Delsarte–Yudin and Cohn–Woo three-point bounds for 45 particles on the sphere S¹³ with the logarithmic repulsion −ln r

N = 45 classical particles lie on the unit sphere in ℝ¹⁴, and r is the chord between two. The energy E sums −ln r over all 990 pairs, and E₀ is its minimum.

Bounds are rounded outwards (lower ones down, upper ones up). The percentages that pairs and triples leave or close come from the printed bounds, and shares of the slack are rounded so that they add up.

With t = x·y = 1 − r²/2, a pair has f(t) = −½ ln(2 − 2t). The zonal polynomials of S¹³ are P₁ = t, P₂ = (14t² − 1)/13, P₃ = (16t³ − 3t)/13, P₄ = (96t⁴ − 32t² + 1)/65, … By the addition theorem, each structure factor S_k = 1 + (2/45) Σ_pairs P_k(t) is a sum of squares. For h = Σ c_k P_k,
E = 1012.5 c₀ − 22.5 h(1) + Σ_pairs (f − h) + 22.5 Σ_(k≥1) c_k S_k,
so E₀ ≥ 1012.5 c₀ − 22.5 h(1) if h ≤ f and c₁, c₂, … ≥ 0.

Where should h touch f? The uniform moments are ⟨t^j⟩ = 0, 1/14, 0, 3/224, … If S₁ to S_m vanished, a particle's 44 partners would have Σ t^j = 45⟨t^j⟩ − 1 = −1, 31/14, −1, −89/224, … up to j = m. Rule m, the Gauss or Radau quadrature for these sums, puts w partners at each root t of a polynomial. As f's derivatives are nonnegative, its Hermite interpolant there is an h ≤ f. Each has c_k ≥ 0, and proves E₀ ≥ 22.5 Σ w f. The last column is the rule's own 1 + Σ w P_(m+1)(t), which no real configuration can make negative. All entries are calculated from the unrounded t and w.
m | polynomial | t (w) | f(t) | lower bound | S_(m+1)
1 | 44t + 1 | −0.023 (44) | −0.3578 | −354.24 | −2.4
2 | (t + 1)(602t − 17) | −1 (2.18), 0.028 (41.82) | −0.6931, −0.3323 | −346.64 | −1.5
3 | 420t² + 182t − 17 | −0.512 (7.57), 0.079 (36.43) | −0.5534, −0.3054 | −344.604 | 1.4
At m = 4, the rule has a root outside (−1, 1). Rule 3 has S₅ = 1.4, S₆ = 0.82, S₇ = 0.92, S₈ = 1.1, S₉ = 1.0, and nothing negative up to k = 16, so by duality those degrees add nothing.

For an explicit h of degree 3, round the nodes to −0.5, −0.5, 0.1, 0.1 (doubled where h is tangent). Calculated unrounded and shown to 6 decimals, f's divided differences are
order 0: −0.549306, −0.549306, −0.293893, −0.293893
order 1: 0.333333, 0.425688, 0.555556
order 2: 0.153924, 0.216446
order 3: 0.104202
h = −0.549306 + 0.333333(t + 0.5) + 0.153924(t + 0.5)² + 0.104202(t + 0.5)²(t − 0.1)
= −0.346763 + 0.502888t + 0.247707t² + 0.104202t³
= −0.32907 + 0.522426 P₁ + 0.230013 P₂ + 0.084664 P₃.
Here f − h = (t + 0.5)²(t − 0.1)² f⁽⁴⁾(ξ)/24 ≥ 0, h(1) = 0.50803 and E₀ ≥ −344.62.

Could real particles follow rule 3? Call its shells A, B. The polynomials ℓ_a = Σ ℓ_ak P_k that are 1 on shell a and 0 on the others are 0.1336 − 1.6911 P₁, 0.8664 + 1.6911 P₁. Sums of their products would be uniform averages, so a pair in shell c, at t, would carry 45 Σ ℓ_ak ℓ_bk P_k(t)/n_k − ℓ_a(1)δ_bc − ℓ_b(1)δ_ac triangles with the other sides a and b, where n_k = 1, 14 counts harmonics. The table uses the unrounded t and ℓ.
ab on c | Gram determinant | count
AA on A | −0.056 | −0.791
AB on A | 0.51 | 7.361
BB on A | 0.719 | 29.07
AA on B | 0.51 | 1.529
AB on B | 0.719 | 6.04
BB on B | 0.982 | 29.39
The count is negative for AA on A. About one particle, each of its B partners would see others at azimuthal cosines −0.522 (×6.04), 0.073 (×29.39), so (from the unrounded values) their structure factors on S¹² would start 0, 0, 0.19, 1.35, 1.32, 0.81.

For three distinct particles x, y, z let u = x·y, v = x·z, p = y·z − uv and q = (1 − u²)(1 − v²). The zonal polynomials of the azimuths about x become Q₀ = 1, Q₁ = p, Q₂ = (13p² − q)/12, Q₃ = (5p³ − pq)/4, Q₄ = (85p⁴ − 30p²q + q²)/56, Q₅ = (323p⁵ − 170p³q + 15pq²)/168, … Averaged over triples, M_k[i, j] = 43⟨u^i v^j Q_k⟩ + ⟨u^(i+j) (1 − u²)^k⟩ is positive semidefinite, by the same addition theorem, and the Gram determinant requires q ≥ p². A semidefinite program adds this up to total degree D, and interval arithmetic verifies its bound.
D | moments | nearest shells t (w) with w > 0.06, uncertified | lower bound | seconds
6 | 22 | −0.51 (7.3), −0.01 (5.3), 0.09 (31.3) | −344.570 | 0.1
8 | 40 | −0.6 (4.2), −0.25 (5.7), 0.09 (33.7), 0.39 (0.4) | −344.406 | 0.4
10 | 66 | −0.6 (4.6), −0.31 (1.3), −0.01 (24.9), 0.17 (13.3) | −344.3744 | 1.3
12 | 101 | −0.6 (5.1), −3×10⁻⁵ (28.6), 0.2 (10.3) | −344.3672 | 2.5
14 | 146 | −0.6 (5.1), 0 (28.6), 0.2 (10.3) | no gain | 4.9
16 | 203 | −0.6 (5.1), 0 (28.6), 0.2 (10.3) | no gain | 16

The best of 1000 numerical descents has, numerically, 6 kinds of site (16 + 10 + 6 + 6 + 5 + 2), with t from −0.741 to 0.260. Its verified energy gives −344.3672 ≤ E₀ ≤ −344.2935. Random positions average −323.34, so the correlation energy (the amount that the upper bound saves) is 20.95. Pairs alone leave 1.5% of the correlation energy. Triples close 11.0% of that at D = 6, 63.8% at D = 8, 73.9% at D = 10, 76.3% at D = 12, 76.3% at D = 14 and 76.3% at D = 16, leaving 0.35%.

At D = 8 the gain over pairs (uncertified) falls to 53% without M₀, 19% without M₁ and 48% without M₂. It stays above 95% without any one of q ≥ p², M₃ and M₄. At D = 14, S₁ to S₅ are 0, 0, 0, 1.6, 1.1 in the relaxed optimum (where 0 means under 10⁻⁴) and 0, 0.0028, 0.013, 1.6, 1.1 in the trial. On the trial, the certificate's slack comes from penalized triangles (43%), M₂ (24%), M₃ (17%), M₁ (6%) and smaller terms (10%). No pair's slack can exceed the gap, so interval bounds on it show that a ground state has every r ≥ 0.31.